Proving Temple's hypothesis for ¹Σ⁺, ³Σ⁺ and ³Π in LiHeH₂⁵⁺ (line, R = 0.8 bohr)

Two electrons move in the continuum around fixed nuclei: He, H(1), Li and H(2) lie on a line in that order, with spacing R, where R = 0.8. In atomic units Ĥ = h₁ + h₂ + 1/r₁₂, with h = −∇²/2 − 2/r_He − 1/r_H(1) − 3/r_Li − 1/r_H(2). Energies omit the nuclear repulsion, 2/0.8 + 2·3/0.8 + 1/1.6 + 6/1.6 + 2/2.4 ≈ 15.208. The point group is C∞v, of whose rotations about the z axis only multiples of 45° are used to sort the states. In each of the sectors ¹Σ⁺ (totally symmetric), ³Σ⁺ and ³Π (transforming like x), the levels are E₀ ≤ E₁ ≤ …, with each multiplet counted once. How much repulsion must a bound on E₁ keep for Temple's inequality to bound E₀?

Bounds are rounded outwards (lower ones and ρ down, upper ones up). Gaps and widths come from the printed numbers, and the gaps are rounded up.

For a normalized ψ of K symmetrized correlated Gaussians, λ = ⟨Ĥ⟩ is an upper bound and r = (Ĥ − λ)ψ is the residual. If λ < ρ ≤ E₁, then (Ĥ − E₀)(Ĥ − ρ) ≥ 0, which gives Temple's E₀ ≥ λ − ‖r‖²/(ρ − λ). Even with half its kinetic energy, h is certified to stay above −13.8. So with T the electrons' kinetic energy and any s > 0, Ĥ + c ≥ (T + s)/2 for c = 27.6 + s/2. Dividing the product by Ĥ + c discounts the residual's short wavelengths, and gives the weighted bound E₀ ≥ λ − μ(ρ + c)/(ρ − λ) for a certified μ ≥ 2⟨r|(T + s)⁻¹|r⟩. Both norms are rounded up far enough to cover the rounding of λ.

The states of h below −1.09 are counted by the eigenvalues above 1 of its Birman–Schwinger kernel. Expanding that in 2024 Sturmians, with a bound on the rest, shows that eigenvalue number 32 is at most 0.979, so there are only 31: 11×σ + 6×π + 3×δ + φ. Gaussian orbitals |i⟩ approximate those, and 3×σ + 2×π more, marked °, allow for correlation. Bounds on their residuals prove h ≥ Σ eᵢ|i⟩⟨i| − 1.09(1 − P), where P projects on all 38. These are the main ones used below, with their radius about the centre of charge, their mean inverse distance from each kind of centre (which shows where they sit) and their e:

orbital | √⟨r²⟩ | ⟨1/r_He⟩ | ⟨1/r_H(1)⟩ | ⟨1/r_Li⟩ | ⟨1/r_H(2)⟩ | e
1σ | 0.693 | 0.67 | 1.35 | 2.99 | 1.19 | −8.268
2σ | 1.10 | 1.87 | 1.55 | 0.97 | 0.63 | −5.729
3σ | 1.42 | 0.93 | 0.98 | 1.07 | 1.35 | −3.935
1π | 1.26 | 0.66 | 0.93 | 1.01 | 0.73 | −3.786
4σ | 1.6 | 0.83 | 0.80 | 1.06 | 0.67 | −3.172
2π | 1.8 | 0.72 | 0.71 | 0.68 | 0.62 | −2.631
5σ | 2.1 | 0.70 | 0.84 | 0.63 | 0.60 | −2.598
3π | 2.6 | 0.42 | 0.52 | 0.55 | 0.46 | −1.996
6σ | 2.8 | 0.54 | 0.53 | 0.51 | 0.52 | −1.899
4π | 2.6 | 0.49 | 0.46 | 0.47 | 0.48 | −1.624
5π | 3.4 | 0.40 | 0.41 | 0.40 | 0.36 | −1.475
10σ | 4.7 | 0.30 | 0.31 | 0.31 | 0.31 | −1.147
7π° | 2.1 | 0.82 | 0.97 | 0.96 | 0.66 | −0.632
14σ° | 2.2 | 0.90 | 0.97 | 1.83 | 1.01 | −0.027

Without repulsion a configuration has its bare energy, the sum of its e. A state with an electron outside P is only known to lie above −8.268 − 1.09 = −9.358, a ceiling on every bound from these orbitals. Bazley's projection restores part of the repulsion: by Cauchy–Schwarz, 1/r₁₂ is at least the operator that is (Q r₁₂ Q)⁻¹ on a set Q of configurations and 0 elsewhere, so that replacement lowers every level. A bound is set either by an eigenvalue of the matrix inside Q or by something left outside. Q starts from the lowest two configurations. Each later step adds the lowest one outside if that holds the bound down, and otherwise the one that gains most at that step. The first few give a certificate: with their bare energies D on a diagonal and a rounded matrix M ≥ Q r₁₂ Q, completing squares in D + M⁻¹ − x leaves as many negative ones as there are eigenvalues below x. That is done with the exact M⁻¹ and shown rounded, without terms under 0.0005, and rounding M and x can leave it a little below the table's row for the same configurations. The conclusions use each table's last row, and not these short certificates. Each table also shows how far below λ the two bounds on E₀ fall with that ρ, rounded up.

¹Σ⁺ has 14·15/2 (σ⊗σ) + 8·9/2 (π⊗π) + 3·4/2 (δ⊗δ) + 1·2/2 (φ⊗φ) = 148 configurations. With K = 256 (66 s), λ = −14.8113165, ‖r‖² = 0.413, s = 5, c = 30.1 and μ = 9.64×10⁻⁶.

added to Q | its bare energy | ρ set by | ρ | ρ − λ | Temple gap | weighted gap
nothing |  | 1σ 2σ | −13.997 | 0.8143165 | 0.508 | 0.0001907
(1σ)² | −8.268 − 8.268 = −16.536 | 1σ 2σ | −13.997 | 0.8143165 | 0.508 | 0.0001907
1σ 2σ | −8.268 − 5.729 = −13.997 | Q's matrix | −13.198 | 1.6133165 | 0.256 | 0.0001010
1σ 4σ | −8.268 − 3.172 = −11.440 | Q's matrix | −13.176 | 1.6353165 | 0.253 | 0.0000998
1σ 5σ | −8.268 − 2.598 = −10.866 | Q's matrix | −13.159 | 1.6523165 | 0.250 | 0.0000989
1σ 3σ | −8.268 − 3.935 = −12.203 | Q's matrix | −13.144 | 1.6673165 | 0.248 | 0.0000981
(2σ)² | −5.729 − 5.729 = −11.458 | Q's matrix | −13.134 | 1.6773165 | 0.247 | 0.0000976
all 148 |  | Q's matrix | −13.081 | 1.7303165 | 0.239 | 0.0000949

Dropping the repulsion already gives ρ > λ. For the first three, with x = −13.177:

rows of M | rows of M⁻¹, to four decimals | diagonal of D + M⁻¹ − x
0.726  −0.154  −0.168 | 1.4622  0.2008  0.1826 | −1.8968
−0.154  1.307  −0.204 | 0.2008  0.8085  0.1265 | −0.0115
−0.168  −0.204  1.570 | 0.1826  0.1265  0.6729 | 2.4099

The quadratic form is about 2.410(v₃ + 0.076v₁ + 0.053v₂)² − 1.911(v₁ − 0.100v₂)² + 0.0010v₂². Outside Q nothing is below 1σ 3σ at −12.203, so E₁ ≥ −13.177, against the table's −13.176.

³Σ⁺ has 14·13/2 (σ⊗σ) + 8·7/2 (π⊗π) + 3·2/2 (δ⊗δ) = 122 configurations. With K = 256 (66 s), λ = −13.236509, ‖r‖² = 0.423, s = 5, c = 30.1 and μ = 1.23×10⁻⁵.

added to Q | its bare energy | ρ set by | ρ | ρ − λ | Temple gap | weighted gap
nothing |  | 1σ 3σ | −12.203 | 1.033509 | 0.410 | 0.000213
1σ 2σ | −8.268 − 5.729 = −13.997 | 1σ 3σ | −12.203 | 1.033509 | 0.410 | 0.000213
1σ 3σ | −8.268 − 3.935 = −12.203 | Q's matrix | −11.466 | 1.770509 | 0.239 | 0.000130
1σ 6σ | −8.268 − 1.899 = −10.167 | Q's matrix | −11.455 | 1.781509 | 0.238 | 0.000129
1σ 14σ° | −8.268 − 0.027 = −8.295 | Q's matrix | −11.449 | 1.787509 | 0.237 | 0.000129
1σ 10σ | −8.268 − 1.147 = −9.415 | Q's matrix | −11.443 | 1.793509 | 0.236 | 0.000128
3σ 4σ | −3.935 − 3.172 = −7.107 | 1σ 4σ | −11.440 | 1.796509 | 0.236 | 0.000128
all 122 |  | Q's matrix | −11.393 | 1.843509 | 0.230 | 0.000125

Dropping the repulsion already gives ρ > λ. For the first three, with x = −11.456:

rows of M | rows of M⁻¹, to four decimals | diagonal of D + M⁻¹ − x
1.466  −0.196  −0.017 | 0.6957  0.1006  0.0144 | −1.8453
−0.196  1.393  −0.258 | 0.1006  0.7457  0.0740 | −0.0013
−0.017  −0.258  2.624 | 0.0144  0.0740  0.3885 | 1.6775

The quadratic form is about −1.845(v₁ − 0.054v₂ − 0.008v₃)² + 1.678(v₃ + 0.045v₂)² + 0.0009v₂². Outside Q nothing is below 1σ 4σ at −11.440, so E₁ ≥ −11.456, against the table's −11.455.

³Π has 14·8 (σ⊗π) + 8·3 (π⊗δ) + 3·1 (δ⊗φ) = 139 configurations. With K = 256 (110 s), λ = −11.225514, ‖r‖² = 0.395, s = 5, c = 30.1 and μ = 3.82×10⁻⁵. This ψ also reaches ³Φ, which Bazley's bound puts above −9.358.

added to Q | its bare energy | ρ set by | ρ | ρ − λ | Temple gap | weighted gap
nothing |  | 1σ 2π | −10.899 | 0.326514 | 1.21 | 0.002247
1σ 1π | −8.268 − 3.786 = −12.054 | 1σ 2π | −10.899 | 0.326514 | 1.21 | 0.002247
1σ 2π | −8.268 − 2.631 = −10.899 | Q's matrix | −10.339 | 0.886514 | 0.446 | 0.000852
1σ 5π | −8.268 − 1.475 = −9.743 | Q's matrix | −10.325 | 0.900514 | 0.439 | 0.000839
1σ 7π° | −8.268 − 0.632 = −8.900 | Q's matrix | −10.311 | 0.914514 | 0.432 | 0.000827
1σ 4π | −8.268 − 1.624 = −9.892 | Q's matrix | −10.309 | 0.916514 | 0.431 | 0.000825
2σ 4π | −5.729 − 1.624 = −7.353 | Q's matrix | −10.308 | 0.917514 | 0.431 | 0.000825
all 139 |  | Q's matrix | −10.295 | 0.930514 | 0.425 | 0.000814

Dropping the repulsion already gives ρ > λ. For the first three, with x = −10.326:

rows of M | rows of M⁻¹, to four decimals | diagonal of D + M⁻¹ − x
1.357  −0.163  −0.040 | 0.7461  0.0716  0.0191 | −0.9819
−0.163  1.821  −0.463 | 0.0716  0.5763  0.0818 | 0.0033
−0.040  −0.463  3.299 | 0.0191  0.0818  0.3148 | 0.8978

The quadratic form is about −0.982(v₁ − 0.073v₂ − 0.019v₃)² + 0.898(v₃ + 0.093v₂)² + 0.0009v₂². Outside Q nothing is below 1σ 3π at −10.264, so E₁ ≥ −10.326, against the table's −10.325.

Below, E₀ is enclosed by λ and the smallest gap. Separate Ritz calculations bound E₁ from above. The width of E₀'s enclosure is given relative to the ionization energy (the ion's ground energy, from a separate trial function, less this level's upper bound: −8.266 + 14.811 = 6.545 for ¹Σ⁺, −8.266 + 13.236 = 4.970 for ³Σ⁺, −8.266 + 11.225 = 2.959 for ³Π).

sector | leading configurations of E₀ → E₁ (uncertified) | E₀ | width | E₁ | E₁ − E₀
¹Σ⁺ | (1σ)² (96%) → 1σ 2σ (94%) | [−14.8114114, −14.8113165] | 0.0014% | [−13.081, −13.014] | [1.730, 1.798]
³Σ⁺ | 1σ 2σ (99%) → 1σ 3σ (98%) | [−13.236634, −13.236509] | 0.0025% | [−11.393, −11.358] | [1.843, 1.879]
³Π | 1σ 1π (97%) → 1σ 2π (96%) | [−11.226328, −11.225514] | 0.028% | [−10.295, −10.270] | [0.930, 0.957]

The second Ritz value of ψ's Gaussians, −11.342 in ³Σ⁺ and −10.266 in ³Π, is above E₁ and would be a false ρ. The lowest triplet is ³Σ⁺, as the same methods give ³Π ≥ −11.226328, ³Δ ≥ −9.950 and at least −9.358 in every other sector.